Band bottom of a face-centred orthorhombic array of quantum dots with space group Fmmm

A particle in the infinite continuum has H = −∇²/(4π²) + V. The cell is spanned by perpendicular vectors of lengths 1, 0.8 and 1.25, with extra translations (0, 1/2, 1/2), (1/2, 0, 1/2) and (1/2, 1/2, 0). With centres in fractional coordinates, V = −1 in a ball of radius 0.17 centred at (0, 0, 0); V = −0.5 in balls of radius 0.08 centred at (1/4, 1/4, 1/4) and (1/4, 1/4, 3/4); and V = 0 elsewhere. Bound its least energy E₀.

Bounds are rounded outwards (lower ones down, upper ones up), and each term in a sum's upper bound is rounded up. Percentage widths come from the printed numbers.

The balls fill f = 4×(4π/3)×0.17³ ≈ 0.082318 and 8×(4π/3)×0.08³ ≈ 0.017157 of the cell. So ⟨V⟩ ≈ −0.090897, its variance is σ² ≈ 0.07835, and −1 ≤ E₀ ≤ −0.0908. Wave vectors are listed in the reciprocal basis, so exp(2πi G·r) is periodic for integers G = (h, j, l) that are all even or all odd, and |G|² = h² + 1.5625j² + 0.64l². The ground state is periodic, and every wave but the constant has kinetic energy t = |G|² ≥ 2.56. Temple's bound is ⟨V⟩ − σ²/(2.56 − 1 − ⟨V⟩) ≥ −0.1384. Capping all those t at 2.56 lowers H to 2.56 + V minus 2.56 times the projector on the constant. So E is a lower bound if 2.56 + V − E is positive, with harmonic mean at least 2.56. At E = −0.1344 that mean is 1/(0.082318/1.6944 + 0.017157/2.1944 + 0.900525/2.6944) ≈ 2.56002.

The Fourier coefficients are V(G) = Σ V f F S, where F = 3(sin x − x cos x)/x³ at x = 2π|G| × radius, and S is the mean of exp(−2πi G·r) over the centres. Let w sum |V(G)|² over a set of equivalent G, so that by Parseval the w total σ². Off the constant, H ≥ t − 1, so by the Schur complement any E below 1.56 with Σ w/(t − 1 − E) ≤ ⟨V⟩ − E is a lower bound. Try E = −0.1119, with F and w calculated from unrounded values:

G | count | t | x | F | S | w | w/(t − 0.8881) ≤
(0, 0, 2) | 2 | 2.56 | 1.71, 0.80 | 0.737, 0.937 | 1, −1 | 0.005537 | 0.00332
(1, 1, 1) | 8 | 3.2025 | 1.91, 0.90 | 0.679, 0.921 | 1, 0 | 0.02501 | 0.01081
(2, 0, 0) | 2 | 4 | 2.14, 1.01 | 0.612, 0.903 | 1, −1 | 0.00364 | 0.00117
(0, 2, 0) | 2 | 6.25 | 2.67, 1.26 | 0.446, 0.851 | 1, −1 | 0.00173 | 0.00033
(2, 0, 2) | 4 | 6.56 | 2.74, 1.29 | 0.426, 0.844 | 1, 1 | 0.007162 | 0.00127
(1, 1, 3) | 8 | 8.3225 | 3.08, 1.45 | 0.322, 0.805 | 1, 0 | 0.005605 | 0.00076
(0, 2, 2) | 4 | 8.81 | 3.17, 1.49 | 0.296, 0.794 | 1, 1 | 0.00388 | 0.00049
(0, 0, 4) | 2 | 10.24 | 3.42, 1.61 | 0.227, 0.764 | 1, 1 | 0.00127 | 0.00014

The remaining 0.0245, or 31% of σ², has t ≥ 10.25 and adds at most 0.00262. The total, 0.02091, is under ⟨V⟩ − E ≥ 0.02100, so E₀ ≥ −0.1119, which beats −0.1344.

Now keep all waves below t = Λ, and write [g] for a function's matrix in them. Schur's bound subtracts ([V²] − [V]²)/(Λ − 1 − E) from [V]. Capping the kinetic energy at Λ replaces [V] by [1/(Λ + V − E)]⁻¹ − Λ + E, since a positive g is at least [1/g]⁻¹. Either way, E is a lower bound if t plus that matrix has no eigenvalue below E.

waves | Λ | Ritz (upper) | Schur | capped | width/(⟨V⟩ − E₀) | time
1 | 2.56 | −0.090 | −0.138 | −0.135 | 265% | 4 ms
13 | 6.25 | −0.1032 | −0.1139 | −0.1129 | 57% | 4 ms
53 | 14.2 | −0.1074 | −0.1093 | −0.1093 | 11% | 8 ms
155 | 27.6 | −0.10758 | −0.10840 | −0.10838 | 4.7% | 34 ms
407 | 53.8 | −0.10781 | −0.10808 | −0.10808 | 1.6% | 0.3 s
1003 | 97.2 | −0.10786 | −0.10798 | −0.10797 | 0.65% | 2.6 s

So −0.10797 ≤ E₀ ≤ −0.10786. The table's percentages take ⟨V⟩ − E₀ as 0.016963. From 155 waves on, the width falls about as Λ^−1.6. The Ritz state has kinetic energy 0.020, and 12% and 1.6% of its weight in the two sets of balls, which fill 8.2% and 1.7%.

Second-order perturbation theory has Σw/t ≈ 0.00216 + 0.00781 + 0.00091 + 0.00028 + 0.00109 + 0.00067 + 0.00044 + 0.00012, plus at most 0.00240. Its energy, in [−0.1068, −0.1043], is provably too high.

At other strengths:

V scaled by | ⟨V⟩ | capped, one wave | E₀ from 407 waves
−1 | 0.0909 | 0.0676 | [0.07853, 0.07871]
0.25 | −0.0227 | −0.0248 | [−0.02367, −0.02365]
1 | −0.0909 | −0.1344 | [−0.10808, −0.10781]
4 | −0.3636 | −1.8938 | [−0.8651, −0.8569]